Seven impenetrable particles of unequal masses

Point particles of masses 1, 4, 1, 1, 1, 4 and 2 keep that order in a hard box of length 1. H = −Σ(1/mᵢ)∂ᵢ², and ψ vanishes at every contact, so this is a billiard in a 7-simplex. Bound its ground energy E, in units of π².

Bounds are rounded outwards (lower ones down, upper ones up). Percentages come from the printed bounds.

Equal masses m are free fermions with E = 140/m, and adding mass lowers E, so 35 ≤ E ≤ 140.

Let s₀, …, s₇ be the gaps. Their product φ is positive, and its local energy Hφ/φ, whose minimum is a lower bound (Barta), is 2/(s₀s₁) + 1/(2s₁s₂) + 2/(s₂s₃) + 2/(s₃s₄) + 2/(s₄s₅) + 1/(2s₅s₆) + 1/(s₆s₇). Apply AM–GM with the weights (8, 2, 7, 5, 6, 2, 6)/36. The resulting monomial is least at s = (8, 10, 9, 12, 11, 8, 8, 6)/72, so π²E ≥ 8×36³/(5⁵·6¹²·7⁷·8³⁶·9⁹·10¹⁰·11¹¹·12¹⁸)^(1/36), or E ≥ 60.21.

Dropping the kinetic energy of every (k + 1)-th particle turns it into a wall that may stand anywhere. A block between walls costs e/length², and by Hölder the blocks together cost at least (Σ∛e)³. Unequal blocks are triangles and tetrahedra, certified by finite elements. Their e and all cube roots are rounded down.

k | frozen particles | blocks' masses and e | cost
1 | 1, 3, 5, 7 | (4) 1/4; (1) 1; (4) 1/4 | (0.629 + 1 + 0.629)³ ≥ 11.51
1 | 2, 4, 6 | (1) 1; (1) 1; (1) 1; (2) 1/2 | (1 + 1 + 1 + 0.793)³ ≥ 54.56
2 | 1, 4, 7 | (4, 1) 2.812; (1, 4) 2.812 | (1.411 + 1.411)³ ≥ 22.47
2 | 2, 5 | (1) 1; (1, 1) 5; (4, 2) 1.821 | (1 + 1.709 + 1.221)³ ≥ 60.69
2 | 3, 6 | (1, 4) 2.812; (1, 1) 5; (2) 1/2 | (1.411 + 1.709 + 0.793)³ ≥ 59.91
3 | 1, 5 | (4, 1, 1) 9.474; (4, 2) 1.821 | (2.115 + 1.221)³ ≥ 37.12
3 | 2, 6 | (1) 1; (1, 1, 1) 14; (2) 1/2 | (1 + 2.410 + 0.793)³ ≥ 74.24
3 | 3, 7 | (1, 4) 2.812; (1, 1, 4) 9.474 | (1.411 + 2.115)³ ≥ 43.83
3 | 4 | (1, 4, 1) 10.34; (1, 4, 2) 7.895 | (2.178 + 1.991)³ ≥ 72.45

Each particle moves in k of its k + 1 rows, so E ≥ 11.51 + 54.56 ≥ 66.07, E ≥ (22.47 + 60.69 + 59.91)/2 ≥ 71.53 and E ≥ (37.12 + 74.24 + 43.83 + 72.45)/3 ≥ 75.88. From above, try Πsᵃ, with a power a for each gap.

gap | adjacent Σ1/m | a | Σ(1/m)/(2a − 1) | mean s
s₀ | 1 | 3/2 | 1/2 | 4/32 = 0.125
s₁ | 1 + 1/4 = 5/4 | 3/2 | 5/8 | 4/32 = 0.125
s₂ | 1/4 + 1 = 5/4 | 3/2 | 5/8 | 4/32 = 0.125
s₃ | 1 + 1 = 2 | 7/4 | 4/5 | 4.5/32 = 0.141
s₄ | 1 + 1 = 2 | 7/4 | 4/5 | 4.5/32 = 0.141
s₅ | 1 + 1/4 = 5/4 | 3/2 | 5/8 | 4/32 = 0.125
s₆ | 1/4 + 1/2 = 3/4 | 5/4 | 1/2 | 3.5/32 = 0.109
s₇ | 1/2 | 5/4 | 1/3 | 3.5/32 = 0.109

With Σ(2a + 1) = 32 and the fourth column's sum, Dirichlet's integral gives π²E ≤ 31×30×(577/120)/4. A polynomial factor improves on it:

degree | terms | E ≤ | excess over 75.88 | time
0 | 1 | 113.3 | 49% | 9 ms
1 | 8 | 111.5 | 47% | 7 ms
2 | 36 | 103.5 | 36% | 10 ms
3 | 120 | 100.6 | 33% | 40 ms

So 75.88 ≤ E ≤ 100.6, where the lower bound is that of k = 3. The last trial state has the mean gaps (0.116, 0.125, 0.128, 0.151, 0.151, 0.128, 0.107, 0.094).